Bounds on ground-state correlations in the t–J model on the martini lattice at n = 3/4

Spin-½ electrons move on an infinite two-dimensional lattice with sites A, B, C and D in each cell, and the operators c are projected so that no site is doubly occupied. Each cell's bonds, with the far end's cell offset in brackets, are of two types:
  α (spokes): A–B, C–A(1,0), D–A(0,1), with t = −1, J = 0.5
  β (triangles): B–C, B–D, C–D, with t = −1.5, J = 1.12
Each site has three bonds.

  H = Σ_bonds [−t T_ij + J(S_i·S_j − (1/4) n_i n_j)],

with T_ij = Σ_σ (c†_iσ c_jσ + h.c.), n_i = n_i↑ + n_i↓ and S_i the spin at i. There are n = 3/4 electrons per site, or 3 per cell, and e is the ground-state energy per site. What can be proved about ⟨n(B00) n(C00)⟩ and ⟨n(A00)⟩ and about other local means, in any ground state averaged over the translations and point symmetries of H? Sites are named by position, so B10 is site B of cell (1,0).

Bounds and proved ranges are rounded outwards (lower ends down, upper ends up), and a tiny safety margin can shift even round values. Percentages and ratios come from the printed numbers.

Averaging also over spin rotations changes none of the means bounded here. The state's expectation values (moments) have the given density, and obey four more kinds of constraint. Minimizing and maximizing a mean over all symmetric moments that do so is a semidefinite program, whose dual certifies the range.

Positivity: ⟨O†O⟩ ≥ 0 for every O on one bond, and for all linear combinations of the following. Operators are taken from windows: those of radius 0 to 4, counted in bonds, around the sites B00 C00 hold 2, 5, 10, 20 and 31 sites. The largest supplies c_i. That of radius 2 supplies S_i; n_i; c†_i c_j; c_i c_j; ñ_i c_j; S_i c_j; S_i S_j. Here a pair i, j is a bond; ñ_i = n_i − 2/3. Adjoints and all spin components are included. Positivity is also imposed for all O on the sites A00 B00 C00 D00 A01. These involve 786 moments and give e ≥ −1.0643.

Energy: a ground state lies below every trial state. Uncorrelated sites, filled at random, have energy about −0.1709. A Fermi sea with one fixed spin direction on each site (a net spin of 0.12 per site) gives e ≤ −0.8749. Separate strips holding 11/12 of the bonds, in matrix-product states of bond dimension 120, give e ≤ −0.9929. So the moments' energy is held below −0.9929.

Stationarity: ⟨[H, O]⟩ = 0 for every number-conserving O. A search among O of low degree gave 17 independent equations with no new moments, raising the bound to −1.0636. An example follows. We write S_ij = ½ c†_i σ c_j + h.c. (σ being the Pauli matrices).
O = Σ_σ c†_iσ c_jσ − h.c., with i = B10, j = A10, gives after merging equivalent terms
  2⟨n(A10)⟩ − 2⟨n(B10)⟩ + 3⟨T(A10,C10)⟩ − 2⟨T(C00,B10)⟩ − 1.5⟨n(B10) T(A10,C10)⟩ − 0.56⟨n(C10) T(A10,B10)⟩ + 6⟨S(B10)·S(A10,C10)⟩ + 2.24⟨S(C10)·S(A10,B10)⟩ + 0.25⟨n(C00) T(A10,B10)⟩ + ⟨n(A10) T(C00,B10)⟩ − ⟨S(C00)·S(A10,B10)⟩ − 4⟨S(A10)·S(C00,B10)⟩ = 0.
Without stationarity, the moments found at the lowest and highest ⟨n(B00) n(C00)⟩ make it 0.60 and −0.73.

Stability: the state is a ground state of H − μN for some chemical potential μ, so ⟨O†[H − μN, O]⟩ ≥ 0. This is imposed for linear combinations of one-site operators from the window of radius 2. Since μ is unknown, they have to conserve N. For Hermitian O it is the sum rule ⟨[O, [H, O]]⟩ ≥ 0:
  O = n(B00) gives −⟨T(A00,B00)⟩ − 3⟨T(B00,C00)⟩ ≥ 0;
  O = Sᶻ(B00) gives −0.25⟨T(A00,B00)⟩ − (1/3)⟨S(A00)·S(B00)⟩ − 0.75⟨T(B00,C00)⟩ − (112/75)⟨S(B00)·S(C00)⟩ ≥ 0.

The table has the proved ranges as constraints are added, and then as some are weakened again.
constraints | ⟨n(B00) n(C00)⟩ | ⟨n(A00)⟩ | seconds
single bonds and energy | 0.333 to 0.990 | 0.027 to 1.000 | <0.1
positivity and energy | 0.345 to 0.689 | 0.484 to 0.984 | 4
+ stationarity | 0.372 to 0.633 | 0.585 to 0.942 | 4
+ stability | 0.372 to 0.633 | 0.585 to 0.942 | 3
all four, with the mean-field ceiling −0.8749 | 0.352 to 0.734 | 0.434 to 0.994 | 4
no energy ceiling | 0.342 to 0.887 | 0.181 to 1.000 | 3
no energy ceiling and no stability | 0.342 to 0.887 | 0.181 to 1.000 | 3
For ⟨n(B00) n(C00)⟩, stationarity narrows the range by 24%. With no ceiling it is 2.1 times as wide. For ⟨n(A00)⟩, stationarity narrows the range by 29%. With no ceiling it is 2.3 times as wide.

With all constraints, the proved ranges are these, beside uncertified values.
mean | bonds apart | proved range | best trial state | mean field
⟨n(A00)⟩ | 0 | 0.585 to 0.942 | 0.864 | 1.000
⟨n(B00)⟩ | 0 | 0.686 to 0.805 | 0.712 | 0.667
⟨T(B00,C00)⟩ | 1 | −0.619 to −0.186 | −0.547 | −0.667
⟨T(A00,B00)⟩ | 1 | −0.519 to −0.120 | −0.223 | 0.000
⟨T(A00,C00)⟩ | 2 | −0.119 to 0.255 | 0.087 | 0.000
⟨T(C00,B10)⟩ | 2 | −0.301 to 0.315 | 0.040 | 0.000
⟨S(A00)·S(B00)⟩ | 1 | −0.326 to −0.043 | −0.222 | −0.167
⟨S(B00)·S(C00)⟩ | 1 | −0.221 to 0.085 | 0.024 | 0.083
⟨S(A00)·S(C00)⟩ | 2 | −0.277 to 0.079 | −0.088 | −0.167
⟨S(C00)·S(B10)⟩ | 2 | −0.227 to 0.250 | 0.047 | 0.111
⟨n(B00) n(C00)⟩ | 1 | 0.372 to 0.633 | 0.428 | 0.333
⟨n(A00) n(B00)⟩ | 1 | 0.402 to 0.649 | 0.602 | 0.667
⟨n(A00) n(C00)⟩ | 2 | 0.444 to 0.645 | 0.605 | 0.667
⟨n(C00) n(B10)⟩ | 2 | 0.430 to 0.673 | 0.506 | 0.444

The sign of the spin correlation is antiferromagnetic for ⟨S(A00)·S(B00)⟩, and left open for ⟨S(B00)·S(C00)⟩, ⟨S(A00)·S(C00)⟩ and ⟨S(C00)·S(B10)⟩. The ranges exclude the mean-field value of 7 of these means. The energy itself is known to 8.6% of the 0.8220 gained over the uncorrelated sites: −1.0636 ≤ e ≤ −0.9929.